Both sides of a second-order energy for a well between two plateaus

(a) A particle on the line has H = −d²/dx² + V with V = 12 tanh²x (ħ²/2m = 1). E₀ is its lowest energy. Put t = tanh x ∈ (−1, 1), so that t′ = 1 − t² and V = 12t², which tends to 12 on the left and 12 on the right. Adding εO to V, with O = t² and small ε > 0, changes E₀ by ε⟨O⟩ − ε²χ to second order. Enclose χ.
(b) A particle on the line has H = −d²/dx² + V with V = 12 tanh²x + 3 tanh x (ħ²/2m = 1). Put t = tanh x ∈ (−1, 1), so that t′ = 1 − t² and V = 12t² + 3t, which tends to 9 on the left and 15 on the right. The rest is as in (a).

Bounds are rounded outwards (lower ones down, upper ones up). Percentages come from the rounded numbers as printed.

(a) This is the Rosen–Morse problem, with the state φ = sech³x and a gap Δ = 5 above it. Averaging over the normalized φ², (n + 6)⟨tⁿ⁺¹⟩ = n⟨tⁿ⁻¹⟩, so ⟨t²⟩ = 1/7 and ⟨t⁴⟩ = 1/21. Then Q = O − ⟨O⟩ = t² − 1/7 has the variance ⟨t⁴ − 2t²/7 + 1/49⟩ = 1/21 − 2/49 + 1/49 = 4/147, and χ = (Qφ, (H − E₀)⁻¹Qφ) ≤ ⟨Q²⟩/Δ = 4/735 < 0.005443.

For any g let J = 2⟨gQ⟩ − ⟨g′²⟩, with g′ = dg/dx, and Rφ = Qφ − (H − E₀)gφ. Then ⟨R⟩ = 0 and χ − J = (Rφ, (H − E₀)⁻¹Rφ), so J ≤ χ ≤ J + ⟨R²⟩/Δ.

Take g = t²/12, so that R = 3t⁴/2 − 2t²/3 + 1/42. With ⟨t⁶⟩ = 5/231 and ⟨t⁸⟩ = 5/429 as well,
  ⟨gQ⟩ = ⟨t⁴/12 − t²/84⟩ = 1/252 − 1/588 = 1/441
  ⟨g′²⟩ = ⟨t⁶/36 − t⁴/18 + t²/36⟩ = 5/8316 − 1/378 + 1/252 = 4/2079
  ⟨R²⟩ = ⟨9t⁸/4 − 2t⁶ + 65t⁴/126 − 2t²/63 + 1/1764⟩ = 15/572 − 10/231 + 65/2646 − 2/441 + 1/1764 = 668/189189
so χ ≥ 2/441 − 4/2079 = 38/14553 > 0.002611 and χ ≤ 38/14553 + 668/945945 = 1046/315315 < 0.003318.

Take g = 3t⁴/32 + t²/16, so that R = 33t⁶/8 − 33t⁴/8 + 7t²/8 − 1/56. With ⟨t¹⁰⟩ = 1/143 and ⟨t¹²⟩ = 1/221 as well,
  ⟨gQ⟩ = ⟨3t⁶/32 + 11t⁴/224 − t²/112⟩ = 5/2464 + 11/4704 − 1/784 = 5/1617
  ⟨g′²⟩ = ⟨9t¹⁰/64 − 3t⁸/16 − t⁶/32 + t⁴/16 + t²/64⟩ = 9/9152 − 5/2288 − 5/7392 + 1/336 + 1/448 = 10/3003
  ⟨R²⟩ = ⟨1089t¹²/64 − 1089t¹⁰/32 + 1551t⁸/64 − 825t⁶/112 + 409t⁴/448 − t²/32 + 1/3136⟩ = 1089/14144 − 99/416 + 235/832 − 125/784 + 409/9408 − 1/224 + 1/3136 = 44/32487
so χ ≥ 10/1617 − 10/3003 = 20/7007 > 0.002854 and χ ≤ 20/7007 + 44/162435 < 0.003126.

So 0.002854 ≤ χ ≤ 0.003126, a gap of 9.3% of χ itself. Numerically (uncertified) χ ≈ 0.0029155. On the same scale the lower bounds 0.002611 and 0.002854 miss it by 10% and 2.1%, and the upper bounds 0.005443, 0.003318 and 0.003126 by 87%, 14% and 7.2%.

(b) This is the Rosen–Morse problem, with the state φ = e^(−x/2) sech³x and a gap Δ = 75/16 above it. Averaging over the normalized φ², (n + 6)⟨tⁿ⁺¹⟩ = n⟨tⁿ⁻¹⟩ − ⟨tⁿ⟩, so ⟨t²⟩ = 1/6 and ⟨t⁴⟩ = 1/16. Then Q = O − ⟨O⟩ = t² − 1/6 has the variance ⟨t⁴ − t²/3 + 1/36⟩ = 1/16 − 1/18 + 1/36 = 5/144, and χ = (Qφ, (H − E₀)⁻¹Qφ) ≤ ⟨Q²⟩/Δ = 1/135 < 0.00741.

Take g = −t/10, so that R = −4t³/5 + 9t²/10 + 4t/5 − 1/15. With ⟨t⟩ = −1/6, ⟨t³⟩ = −1/16, ⟨t⁵⟩ = −1/32 and ⟨t⁶⟩ = 1/32 as well,
  ⟨gQ⟩ = ⟨−t³/10 + t/60⟩ = 1/160 − 1/360 = 1/288
  ⟨g′²⟩ = ⟨t⁴/100 − t²/50 + 1/100⟩ = 1/1600 − 1/300 + 1/100 = 7/960
  ⟨R²⟩ = ⟨16t⁶/25 − 36t⁵/25 − 47t⁴/100 + 116t³/75 + 13t²/25 − 8t/75 + 1/225⟩ = 1/50 + 9/200 − 47/1600 − 29/300 + 13/150 + 4/225 + 1/225 = 689/14400
so χ ≥ 1/144 − 7/960 = −1/2880 > −0.00035 and χ ≤ −1/2880 + 689/67500 < 0.00987.

Take g = t²/12 − t/24, so that R = 3t⁴/2 − t³/6 − 17t²/24 + t/6 + 1/24. With ⟨t⁷⟩ = −7/384 and ⟨t⁸⟩ = 7/384 as well,
  ⟨gQ⟩ = ⟨t⁴/12 − t³/24 − t²/72 + t/144⟩ = 1/192 + 1/384 − 1/432 − 1/864 = 5/1152
  ⟨g′²⟩ = ⟨t⁶/36 − t⁵/72 − 31t⁴/576 + t³/36 + 7t²/288 − t/72 + 1/576⟩ = 1/1152 + 1/2304 − 31/9216 − 1/576 + 7/1728 + 1/432 + 1/576 = 119/27648
  ⟨R²⟩ = ⟨9t⁸/4 − t⁷/2 − 151t⁶/72 + 53t⁵/72 + 329t⁴/576 − t³/4 − t²/32 + t/72 + 1/576⟩ = 21/512 + 7/768 − 151/2304 − 53/2304 + 329/9216 + 1/64 − 1/192 − 1/432 + 1/576 = 197/27648
so χ ≥ 5/576 − 119/27648 = 121/27648 > 0.00437 and χ ≤ 121/27648 + 197/129600 < 0.00590.

So 0.00437 ≤ χ ≤ 0.00590, a gap of 30% of χ itself. Numerically (uncertified) χ ≈ 0.005102. On the same scale the lower bounds −0.00035 and 0.00437 miss it by 107% and 14%, and the upper bounds 0.00741, 0.00987 and 0.00590 by 45%, 93% and 16%.